Relaxation rate of a birth–death process with division

A count n = 0, 1, 2, … rises by one at rate b(n) = 8 + n (inflow + division) and falls by one at rate d(n) = 0.2n(n + 1) + 3 min(n, 1) (recombination with an excess partner + service). Bound the generator's gap Δ, with no cut-off on n.

Bounds are rounded outwards (lower ones down, upper ones up), and the constant B in Hardy's inequality is rounded up. Percentages come from the printed bounds.

For any observable f, the differences f(n+1) − f(n) decay under a tridiagonal matrix whose row n is −d(n), a(n) = b(n) + d(n+1), −b(n+1). Constants drop out, so its lowest level is Δ. A positive trial vector with successive ratios v(n) gives Chen's Barta-type bound Δ ≥ inf κ(n), κ = a(n) − d(n)/v(n−1) − b(n+1)v(n).
With v = 1, κ = 0.4n − 0.6 for n ≥ 1, and runs 2.4, −0.2, 0.2, 0.6, 1, 1.4, …. Its least value is at n = 1, and gives no bound.

From π(n+1)/π(n) = b(n)/d(n+1), the equilibrium π runs 0.0066, 0.015, 0.033, 0.061, 0.097, 0.129, 0.147, 0.145, 0.125, 0.095, 0.065, 0.040, 0.022, 0.011, 0.0052, 0.0022, …, with median 7. Hardy's inequality gives Δ ≥ 1/(4B), where B is the largest product of a tail's probability and the resistance Σ1/(πb) between it and the median. From the unrounded π, the largest on each side are 0.213 × 1.95 for n ≤ 4 and 0.241 × 0.961 for n ≥ 9. So Δ ≥ 1/(4 × 0.416) ≥ 0.600.

To force κ ≥ x, take p(n) = b(n+1)v(n) from the pivots p(n) = a(n) − x − b(n)d(n)/p(n−1):
n | b | d | a | p at x = 1.74, rounded down | at 1.75, up
0 | 8 | 0 | 11.4 | 9.66 | 9.65
1 | 9 | 3.4 | 13.2 | 8.2922 | 8.2791
2 | 10 | 4.2 | 15.4 | 8.5949 | 8.577
3 | 11 | 5.4 | 18 | 9.3489 | 9.3246
4 | 12 | 7 | 21 | 10.274 | 10.242
5 | 13 | 9 | 24.4 | 11.272 | 11.227
6 | 14 | 11.4 | 28.2 | 12.301 | 12.235
7 | 15 | 14.2 | 32.4 | 13.344 | 13.241
8 | 16 | 17.4 | 37 | 14.396 | 14.225
9 | 17 | 21 | 42 | 15.461 | 15.154
10 | 18 | 25 | 47.4 | 16.554 | 15.955
11 | 19 | 29.4 | 53.2 | 17.715 | 16.44
12 | 20 | 34.2 | 59.4 | 19.048 | 16.045
13 | 21 | 39.4 | 66 | 20.822 | 12.683
14 | 22 | 45 | 73 | 23.714 | −6.8072
15 | 23 | 51 | 80.4 | – | –
As p(14) ≥ b(15), continue with v = 1. Then κ(15 + j) − 1.74 ≥ 0.4j + 3.66 ≥ 0, so Δ ≥ 1.74. The pivot −6.8072 shows that a finite block has a level at or below 1.75, so Δ ≤ 1.75.

The same two tests, with x optimized:
pivots kept | tail v | Δ ≥ | Δ ≤ | width over the best upper bound | seconds
3 | 1 | 0.273 | 4.71 | 255% | 0.03
6 | 1 | 0.973 | 2.68 | 98% | 0.03
9 | 1 | 1.54 | 2.04 | 29% | 0.03
12 | 1 | 1.718 | 1.804 | 4.9% | 0.03
15 | 1 | 1.7407 | 1.7487 | 0.46% | 0.03
18 | 1 | 1.74219 | 1.74258 | 0.022% | 0.03
21 | 1 | 1.74224 | 1.74226 | 0.0011% | 0.03

So 1.74224 ≤ Δ ≤ 1.74226, a width of 0.0011% of the upper bound. Hardy reaches 34% of that bound. The test function n has ⟨b⟩/Var n ≈ 14.7/7.32, about 1.15 times that bound (uncertified).